A spin-1 Coulomb problem with Rashba coupling, in a Zeeman field

In effective atomic units, H = ½p² + 0.4(S_xp_y − S_yp_x) − ½S_z − 1/r, with spin-1 matrices S. Enclose E, the lowest level with J_z = L_z + S_z = −1 and odd parity in z, in the 3D continuum.

Bounds are rounded outwards (lower ones down, upper ones up). Gaps and percentages come from the printed numbers.

Without the attraction, H₀ has the lowest band ½p² − √((0.4p_y)² + (0.4p_x)² + 0.5²). At its minimum the spin lies along the field, and the energy is E₀ = −0.5.

Absorbing the coupling into a matrix gauge field costs at most (0.16 + 0.16)/2, so the diamagnetic inequality in z > 0 gives E ≥ −0.125 − 0.16 − 0.5 = −0.785. Giving 0.36p² to the attraction puts its lowest level in this sector, n = 2, at −0.125/0.72. Then the band of H₀ − 0.36p² starts at −0.4²/0.56 − 0.28·0.5²/0.32 = −113/224. Together, E ≥ −0.67808. From above, the trial function r e^(−λr) with nℓ, m, spin = 2p, 0, −1 has ⟨H⟩ = 0.5λ² − 0.5λ + 0.5, and λ = 0.5 gives E ≤ 0.375.

To prove E ≥ ε, show that H − ε has no negative eigenvalue. For a share t of the kinetic energy, write H − ε = [t(p² + λ²)/2 − 1/r] + W. The bracket is diagonal in the Sturmians, which are Coulomb functions with the common exponent λ and ⟨1/r⟩ = 1. Its entries are tλn − 1, with n = radial nodes + ℓ + 1, so only the first few are negative. If W ≥ 0, then W ≥ WP(PWP)⁻¹PW for any projector P (Aronszajn), and with P on a few Sturmians that leaves a finite matrix. For one function φ, with w = ⟨s, Wφ⟩ on each Sturmian s, the determinant changes sign, so that one negative eigenvalue is lifted, if ⟨φ, Wφ⟩ + Σw²/(tλn − 1) < 0. Sturmians left out of a table have w = 0.

Take t = 0.72, λ = 0.5 and ε = −0.595. Then the band of H₀ − 0.36p² starts at −0.4²/0.56 − 0.28·0.5²/0.32 = −113/224. That is at least ε + tλ²/2 = −0.505, so W ≥ 0. For the single Sturmian φ with nℓ, m, spin = 2p, 0, −1,
  Wφ = [0.28/r + 0.47 + 0.4(S_xp_y − S_yp_x) − ½S_z]φ.
The table has each operator's element between s and φ at λ = 1. By scaling, w is their sum with the weights 0.47/0.5 = 0.94, 0.4 and −0.5/0.5 = −1, plus 0.28 for s = φ.
s (nℓ, m, spin) | overlap | S_xp_y − S_yp_x | S_z | w | tλn − 1 | w²/(tλn − 1)
2p, 0, −1 | 2 | 0 | −2 | 4.160 | −0.28 | −61.81
3p, 0, −1 | −1 | 0 | 1 | −1.940 | 0.08 | 47.05
3d, −1, 0 | 0 | −1 | 0 | −0.4000 | 0.08 | 2.000
The last column and ⟨φ, Wφ⟩ = 4.160 add up to −8.6 < 0. That lifts the bracket's only negative entry, so E ≥ −0.595.

Now P takes all Sturmians with n ≤ N. The upper bound is Rayleigh–Ritz's in the same shells, with its own λ, and both are checked in interval arithmetic.
N | functions | λ | t | lower | upper | gap/binding | seconds, given λ
2 | 1 | 0.5 | 0.72 | −0.595 | 0.38 | 24 | 0.009
3 | 3 | 0.4 | 0.7 | −0.558 | −0.06 | 12 | 0.009
4 | 7 | 0.4 | 0.61 | −0.5489 | −0.5386 | 0.25 | 0.009
6 | 19 | 0.4 | 0.508 | −0.54072 | −0.540358 | 0.0090 | 0.01
8 | 37 | 0.4 | 0.5 | −0.5404219 | −0.54041778 | 1.0e-4 | 0.01
11 | 75 | 0.4 | 0.5 | −0.540418414 | −0.540418396 | 4.5e-7 | 0.02
The binding energy obeys 0.040418396 ≤ E₀ − E ≤ 0.040418414, and relative gaps use its lower end. The earlier lower bounds fall short of the best upper one by 605% (diamagnetic inequality), 341% (shared kinetic energy) and 135% (one-function projection).

Perturbation theory from −1/8 adds 0.5 at first order, and −0.08 (ℓ = 2) at second order. Its total, 0.295, is above the best upper bound by 2070% of the binding energy.

Keeping only the lowest angular momenta, at N = 8 and the same λ, with t searched afresh:
max ℓ | its weight in ψ at N = 11 (uncertified) | lower | upper
1 | 1.2e-4 | −0.70 | 0.38
2 | 0.0200 | −0.552 | −0.06
3 | 0.9653 | −0.5489 | −0.5386
4 | 0.0042 | −0.54130 | −0.54006
5 | 0.0102 | −0.54067 | −0.540387

The best Ritz function's moments (uncertified), with the first trial's in brackets, are ⟨1/r⟩ ≈ 0.0815 (0.250), ⟨r⟩ ≈ 13.9 (5.00), ⟨S_xp_y − S_yp_x⟩ ≈ −0.0604 (0) and ⟨S_z⟩ ≈ 0.975 (−1.00).

Other levels, bounded the same way:
sector | level | lower | upper | level − E ≥ | ≤
J_z = 1, even in z | 1 | −1.043837 | −1.043836 | −0.503419 | −0.503417
J_z = 0, even in z | 1 | −0.745639 | −0.745638 | −0.205221 | −0.205219
J_z = 2, even in z | 1 | −0.654716 | −0.654715 | −0.114298 | −0.114296

Varying a factor on the coupling, which leaves E₀ the same:
factor | binding at least | at most
0.3 | 0.031887 | 0.031888
0.7 | 0.035107 | 0.035110
1 | 0.040418 | 0.040419
1.4 | 0.056454 | 0.056455